Quantum Max Cut on a graph with 6 vertices and 7 edges

On 6 qubits, hᵢⱼ = (1 − SWAPᵢⱼ)/2 projects on a singlet. Bound the top eigenvalue λ of Σ hᵢⱼ over the 7 edges 1–2, 2–3, 2–4, 2–6, 3–4, 4–5, 5–6.

Bounds are rounded outwards (lower ones down, upper ones up). Percentages come from the printed bounds, and the share of λ that the matching achieves is rounded down.

Any state's score bounds λ from below. A maximum cut, {1,3,4,6} | {2,5}, misses 3–4, and scores 6/2 as a product state. Singlets on the matching 1–2, 3–4, 5–6 leave 1/4 on the other edges, and score 3 + 4/4 = 4.

From above, a star of d edges has Σh ≤ (d+1)/2, so the positive parts of 2⟨h⟩ − 1 form a fractional matching. Its dual, yᵢ + yⱼ ≥ 1 with y = 1 on {2,4,6} (0 elsewhere), gives λ ≤ (7 + 3)/2 = 5.

Squares of Hermitian operators are nonnegative, and expand by h² = h and {hᵢⱼ, hᵢₖ} = (hᵢⱼ + hᵢₖ − hⱼₖ)/2.
  (3 − 2(h₁₂ + h₂₆))² = 9 − 6(h₁₂ + h₂₆) − 2h₁₆, weight 1
  (3 − 2(h₄₅ + h₅₆))² = 9 − 6(h₄₅ + h₅₆) − 2h₄₆, weight 1
  (3 − 2(h₂₃ + h₂₄ + h₃₄))² = 9 − 6(h₂₃ + h₂₄ + h₃₄), weight 1
The weighted sum is ≥ 0, with constant 9 + 9 + 9 = 27. Dropping non-edges, each coefficient of −h should reach 6:
  1–2: 6
  2–3: 6
  2–4: 6
  2–6: 6
  3–4: 6
  4–5: 6
  5–6: 6
So λ ≤ 27/6 = 4.5.

Diagonalization certifies 4.23327 ≤ λ ≤ 4.23328. Measured from the lower end, the stars are 18% off and these squares 6.3%. At level k of a hierarchy, a semidefinite program finds the best sum of squares of degree-k polynomials in Paulis or swaps:
  Pauli level 1 (15 moments): λ ≤ 5.7783, 36% off
  swap level 1 (60 moments): λ ≤ 4.2550, 0.51% off
  Pauli level 2 (60 moments): λ ≤ 4.23328, <0.001% off
  swap level 2 (75 moments, 0.2 s): λ ≤ 4.23328, <0.001% off

Uncertified ⟨h⟩ at swap level 1 (in brackets, the top eigenstate): 0.85 (0.92) on 1–2, 0.25 (0.13) on 2–3, 0.37 (0.38) on 2–4, 0.55 (0.52) on 2–6, 0.84 (0.92) on 3–4, 0.56 (0.50) on 4–5, 0.84 (0.87) on 5–6. The relaxation puts 4.053 on the 10 pairs within {2…6}, where a total spin ≥ 1/2 allows (5 − 1)(5 + 3)/8 = 4. That constraint alone gives 4.2428, closing 56% of the gap.

Total spin 3 scores 0. For each lower total spin S, the top eigenvalue, and its bound from swap level 1 with ⟨hS²⟩ = S(S+1)⟨h⟩ imposed:
  S = 2, irrep [5,1], dimension 6 − 1 = 5: 2.634; bound 2.635
  S = 1, irrep [4,2], dimension 15 − 6 = 9: 4.041; bound 4.045
  S = 0, irrep [3,3], dimension 20 − 15 = 5: 4.233; bound 4.234
Only S = 0 has a bound reaching λ.

By the printed squares alone, the matching achieves 4/4.5 ≥ 88.8% of λ.